Two electrons in a triple well, in one dimension

Two electrons (ħ = m = 1) move in the continuum on the whole line, in the potential v(x) = −5 exp(−(x + 2)²/0.5625) − 4 exp(−x²/0.5625) − 4.5 exp(−(x − 2)²/0.5625). They have the softened Coulomb repulsion w(r) = 1/√(r² + 1). E is the lowest singlet, and E′ the lowest triplet.

Bounds, including those on v, orbital energies and Onsager's cost, are rounded outwards (lower ones down, upper ones up). Tabulated gaps and the percentage recovered come from the printed numbers.

Cutting the line at ±6 with Neumann conditions can only lower E, and v ≥ −0.001 outside. With one or two electrons out there, their repulsion dropped and the rest bounded as below, the energy is at least −3.299 − 0.001 = −3.300 or −2 × 0.001 = −0.002. So a lower bound for |x| < 6 holds on the whole line, up to −3.300.

Inside the cuts, orbitals 1 to 3 have energies of at least −3.299, −2.939, −2.456. Dropping w gives E ≥ −2 × 3.299 = −6.598.

Onsager: w is positive definite, so the two electrons with countercharges 1.1, 0.3 and 0.5 at −2, 0 and 2 have energy ≥ 0, self-terms included. In place of their repulsion, v gains 1.1w(|x + 2|) + 0.3w(|x|) + 0.5w(|x − 2|), at a cost of ½(2 + 1.1² + 0.3² + 0.5²)w(0) + 0.48w(2) + 0.55w(4) ≤ 2.124. The new levels inside the cuts give E ≥ −2 × 2.074 − 2.124 = −6.272, recovering 52% of w's effect (about 0.629).

A preliminary trial state gives E ≤ −5.96. Bazley's inequality w ≥ P[P(w + c)⁻¹P]⁻¹P − c holds for any projection P and shift c > 0. If P keeps the orbital products with energy under the cutoff −5.96 + c, all others stay at or above −5.96, and a finite matrix gives the bound. For the orbitals (1,1) alone, ⟨w⟩ ≈ 0.849 would become 1/1.170 − 0.05 ≈ 0.805 at c = 0.05. The cutoff −5.91 keeps (1,1) and (1,2), where 1/(w + 0.05) ≈ [[1.170, −0.225], [−0.225, 3.065]]. From unrounded entries and orbital energies, H becomes [[−5.779, 0.064], [0.064, −5.955]], which gives −5.976. The final trial state's main configurations in the first eight orbitals have these uncertified weights.
orbitals | energy | in that matrix's lowest state | in the final trial state
(1,2) | −3.299 − 2.939 = −6.238 | 0.9055 | 0.8890
(1,1) | −2 × 3.299 = −6.598 | 0.0945 | 0.0944
(1,3) | −3.299 − 2.456 = −5.755 | left out | 0.0091
(2,2) | −2 × 2.939 = −5.878 | left out | 0.0060
(2,3) | −2.939 − 2.456 = −5.395 | left out | 0.0013
all others | – | under 0.0005 | 0.0002

Rayleigh–Ritz with walls at ±6 gives upper bounds, and gaps are relative to w's effect, 0.629.
c | cutoff | Neumann states | lower | upper | gap | time
0.05 | −5.91 | 2 | −5.976 | −5.955 | 3.3% | 20 ms
2 | −3.96 | 7 | −5.96931 | −5.96872 | 0.094% | 20 ms
5 | −0.96 | 30 | −5.969175 | −5.969148 | 0.0043% | 30 ms
10 | 4.04 | 91 | −5.9691692 | −5.9691663 | 0.00046% | 30 ms
At the fixed cutoff −0.96, c = 0.25 gives −5.9693243, c = 2.5 gives −5.9691932, c = 5 gives −5.9691741 and c = 5.5 gives only the omitted states' −0.96 − 5.5 = −6.46. Altogether −5.9691692 ≤ E ≤ −5.9691663. Even without w, the enclosures of the orbital energies would leave a gap of 1.4×10⁻⁶.

The same method encloses the other state.
state | bound without w (inside the cuts) | main orbitals and weight | lower | upper | minus E
lowest triplet | −6.238 | (1,2), 99% | −5.9602260 | −5.9602160 | [0.0089403, 0.0089532]

Other repulsions give:
w | E | E′ − E
0.1/√(r² + 1) | [−6.51145, −6.51144] | [0.30365, 0.30367]
0.25/√(r² + 1) | [−6.38616, −6.38615] | [0.22059, 0.22061]
0.5/√(r² + 1) | [−6.18811, −6.18810] | [0.09195, 0.09197]
1.5/√(r² + 1) | [−5.83042, −5.83041] | [0.00327, 0.00330]